Where Temple's bound loses for ¹A′, ³A′ and ³A″ in CH₂⁶⁺ (isosceles triangle with apex angle 90°, R = 1 bohr)

Two electrons move in the continuum around fixed nuclei: C and H(2) are each a distance R from H(1), at an angle of 90°, where R = 1. In atomic units Ĥ = h₁ + h₂ + 1/r₁₂, with h = −∇²/2 − 6/r_C − 1/r_H(1) − 1/r_H(2). Energies omit the nuclear repulsion, 1/1 + 6/1 + 6/1.414 ≈ 11.243. The point group is Cs, with C at (0.28, 0, 0), H(1) at (−0.61, −0.45, 0) and H(2) at (−1.06, 0.45, 0). In each of the sectors ¹A′ (totally symmetric), ³A′ and ³A″ (transforming like z), the levels are E₀ ≤ E₁ ≤ …, with each multiplet counted once. How is a trial function's residual spread over kinetic energy, and what does weighting it gain?

Bounds are rounded outwards (lower ones and ρ down, upper ones up), and gaps and percentages come from the printed numbers. Gaps, w and w·m are rounded up, and shares of ‖r‖² down.

Certified lower bounds on the levels of h include −19.718 (1a′), −7.036 (2a′), −6.134 (3a′), −6.043 (1a″), −5.692 (4a′), −3.432 (2a″) and −3.168 (3a″). Their sums bound the levels of Ĥ, as the repulsion is positive. Bazley's projection, 1/r₁₂ ≥ (Q r₁₂ Q)⁻¹ with Q spanned by the pairs of 45 orbitals, restores part of it:

sector | some low configurations without repulsion | Bazley's E₀ ≥ | Bazley's E₁ ≥
¹A′ | (1a′)² −39.436, 1a′ 2a′ −26.754, 1a′ 3a′ −25.852 | −36.103 | −25.450
³A′ | 1a′ 2a′ −26.754, 1a′ 3a′ −25.852, 1a′ 4a′ −25.410 | −25.582 | −24.572
³A″ | 1a′ 1a″ −25.761, 1a′ 2a″ −23.150, 1a′ 3a″ −22.886 | −24.458 | −22.412

For a normalized ψ of K symmetrized correlated Gaussians, λ = ⟨Ĥ⟩ is an upper bound and r = (Ĥ − λ)ψ is the residual. If λ < ρ ≤ E₁, then (Ĥ − E₀)(Ĥ − ρ) ≥ 0, which gives Temple's E₀ ≥ λ − ‖r‖²/(ρ − λ). Even with half its kinetic energy, h is certified to stay above −40. So with T the electrons' kinetic energy and any s > 0, Ĥ + c ≥ (T + s)/2 for c = 80 + s/2. Dividing the product by Ĥ + c discounts the residual's short wavelengths, and gives the weighted bound E₀ ≥ λ − μ(ρ + c)/(ρ − λ) for a certified μ ≥ 2⟨r|(T + s)⁻¹|r⟩. Both norms are rounded up far enough to cover the rounding of λ.

Both norms come from m(t) = ⟨r|exp(−tT)|r⟩, in which kinetic energies above about 1/t are damped: ‖r‖² = m(0), and μ must be at least 2∫exp(−st)m(t)dt over t > 0. That integrand is convex, so trapezoids overestimate it, and any μ ≥ Σ w·m will do. The weight w is exp(−st) times the lengths of the intervals beside t, with 2/s for the unbounded one. Each sector's first table has m for several bases, and that sum for the largest, all rounded up. Its second compares some smaller bases' gaps with their error, estimated by the height δ of their λ above the best one.

¹A′ has ρ = −25.45, s = 20 and c = 90:

t | m, K = 8 | m, K = 32 | m, K = 128 | w | w·m
0 | 147 | 31.9 | 6.81 | 5.00×10⁻⁸ | 3.41×10⁻⁷
5×10⁻⁸ | not computed | not computed | 1.22 | 2.00×10⁻⁷ | 2.44×10⁻⁷
2×10⁻⁷ | not computed | not computed | 0.238 | 9.50×10⁻⁷ | 2.27×10⁻⁷
1×10⁻⁶ | not computed | 6.83 | 0.0423 | 4.80×10⁻⁶ | 2.04×10⁻⁷
5×10⁻⁶ | not computed | 1.79 | 0.0118 | 1.90×10⁻⁵ | 2.25×10⁻⁷
2×10⁻⁵ | 37.3 | 0.695 | 0.00394 | 9.50×10⁻⁵ | 3.75×10⁻⁷
0.0001 | 12.3 | 0.179 | 0.00128 | 0.000480 | 6.15×10⁻⁷
0.0005 | 4.33 | 0.0348 | 0.000381 | 0.00189 | 7.21×10⁻⁷
0.002 | 1.47 | 0.00911 | 0.000101 | 0.00913 | 9.23×10⁻⁷
0.01 | 0.225 | 0.00193 | 1.36×10⁻⁵ | 0.0393 | 5.35×10⁻⁷
0.05 | 0.0201 | 0.000266 | 1.19×10⁻⁶ | 0.0516 | 6.15×10⁻⁸

The sum is at most 4.48×10⁻⁶. With μ = 4.48×10⁻⁶ and λ = −35.8301208 the gap is 4.48×10⁻⁶·64.55/10.3801208 ≤ 0.0000279, against Temple's 6.81/10.3801208 ≤ 0.657. So E₀ ∈ [−35.8301487, −35.8301208].

K | λ | δ | ‖r‖² | μ | Temple gap/δ | weighted gap/δ
2 | −35.070 | 0.760 | 632 | 1.63 | 86 | 14
4 | −35.642 | 0.188 | 434 | 0.433 | 227 | 15
8 | −35.812 | 0.0181 | 147 | 0.0439 | 784 | 15
16 | −35.8281 | 0.00202 | 89.5 | 0.00505 | 4269 | 16
32 | −35.82993 | 0.000191 | 31.9 | 0.000491 | 16090 | 16

³A′ has ρ = −24.572, s = 20 and c = 90:

t | m, K = 16 | m, K = 64 | m, K = 256 | w | w·m
0 | 106 | 21.8 | 6.22 | 2.00×10⁻⁷ | 1.25×10⁻⁶
2×10⁻⁷ | not computed | not computed | 0.690 | 1.00×10⁻⁶ | 6.90×10⁻⁷
1×10⁻⁶ | not computed | not computed | 0.136 | 4.80×10⁻⁶ | 6.53×10⁻⁷
5×10⁻⁶ | not computed | 2.02 | 0.0435 | 1.90×10⁻⁵ | 8.27×10⁻⁷
2×10⁻⁵ | 34.9 | 0.865 | 0.0170 | 9.50×10⁻⁵ | 1.62×10⁻⁶
0.0001 | 10.6 | 0.313 | 0.00604 | 0.000480 | 2.90×10⁻⁶
0.0005 | 3.26 | 0.0847 | 0.00221 | 0.00189 | 4.18×10⁻⁶
0.002 | 1.19 | 0.0241 | 0.000812 | 0.00913 | 7.42×10⁻⁶
0.01 | 0.316 | 0.00440 | 0.000195 | 0.0393 | 7.67×10⁻⁶
0.05 | 0.0655 | 0.000625 | 2.59×10⁻⁵ | 0.0516 | 1.34×10⁻⁶

The sum is at most 2.86×10⁻⁵. With μ = 2.86×10⁻⁵ and λ = −25.56368 the gap is 2.86×10⁻⁵·65.428/0.99168 ≤ 0.00189, against Temple's 6.22/0.99168 ≤ 6.28. So E₀ ∈ [−25.56557, −25.56368].

K | λ | δ | ‖r‖² | μ | Temple gap/δ | weighted gap/δ
2 | −24.818 | 0.746 | 391 | 1.22 | 2131 | 435
4 | −25.294 | 0.270 | 185 | 0.183 | 949 | 61
8 | −25.464 | 0.0997 | 134 | 0.124 | 1507 | 91
16 | −25.530 | 0.0337 | 106 | 0.0434 | 3283 | 88

³A″ has ρ = −22.412, s = 20 and c = 90:

t | m, K = 16 | m, K = 64 | m, K = 256 | w | w·m
0 | 47.9 | 10.7 | 6.42 | 2.00×10⁻⁷ | 1.29×10⁻⁶
2×10⁻⁷ | not computed | not computed | 0.912 | 1.00×10⁻⁶ | 9.12×10⁻⁷
1×10⁻⁶ | not computed | 1.27 | 0.122 | 4.80×10⁻⁶ | 5.86×10⁻⁷
5×10⁻⁶ | not computed | 0.452 | 0.0239 | 1.90×10⁻⁵ | 4.55×10⁻⁷
2×10⁻⁵ | 5.04 | 0.157 | 0.00986 | 9.50×10⁻⁵ | 9.37×10⁻⁷
0.0001 | 1.65 | 0.0551 | 0.00376 | 0.000480 | 1.81×10⁻⁶
0.0005 | 0.637 | 0.0212 | 0.00141 | 0.00189 | 2.67×10⁻⁶
0.002 | 0.264 | 0.00823 | 0.000551 | 0.00913 | 5.04×10⁻⁶
0.01 | 0.0636 | 0.00210 | 0.000139 | 0.0393 | 5.47×10⁻⁶
0.05 | 0.0118 | 0.000357 | 2.38×10⁻⁵ | 0.0516 | 1.23×10⁻⁶

The sum is at most 2.04×10⁻⁵. With μ = 2.04×10⁻⁵ and λ = −24.431805 the gap is 2.04×10⁻⁵·67.588/2.019805 ≤ 0.000683, against Temple's 6.42/2.019805 ≤ 3.18. So E₀ ∈ [−24.432488, −24.431805].

K | λ | δ | ‖r‖² | μ | Temple gap/δ | weighted gap/δ
2 | −23.675 | 0.757 | 364 | 1.25 | 381 | 88
4 | −24.239 | 0.193 | 264 | 0.347 | 749 | 67
8 | −24.401 | 0.0308 | 143 | 0.0562 | 2334 | 62

At most 2.72 m(t) of ‖r‖² can lie at kinetic energies T < 1/t, so the rest lies higher. That share is shown for the largest basis, using a lower bound on its ‖r‖². The table also gives the factors by which the error and the two norms fall as K grows, and the enclosure's width relative to the ionization energy (the ion's ground energy, from a separate trial function, less this level's upper bound: −19.711 + 35.830 = 16.119 for ¹A′, −19.711 + 25.563 = 5.852 for ³A′, −19.711 + 24.431 = 4.720 for ³A″).

sector | share of ‖r‖² | K | δ falls by | μ by | ‖r‖² by | width | seconds for the largest basis
¹A′ | 1 − 2.72·0.238/6.80 ≥ 90% at T > 5000000 | 8 → 32 | 95 | 89 | 4.6 | 0.00017% | 15
³A′ | 1 − 2.72·0.136/6.21 ≥ 94% at T > 1000000 | 4 → 16 | 8.0 | 4.2 | 1.7 | 0.032% | 48
³A″ | 1 − 2.72·0.122/6.40 ≥ 94% at T > 1000000 | 2 → 8 | 25 | 22 | 2.5 | 0.014% | 77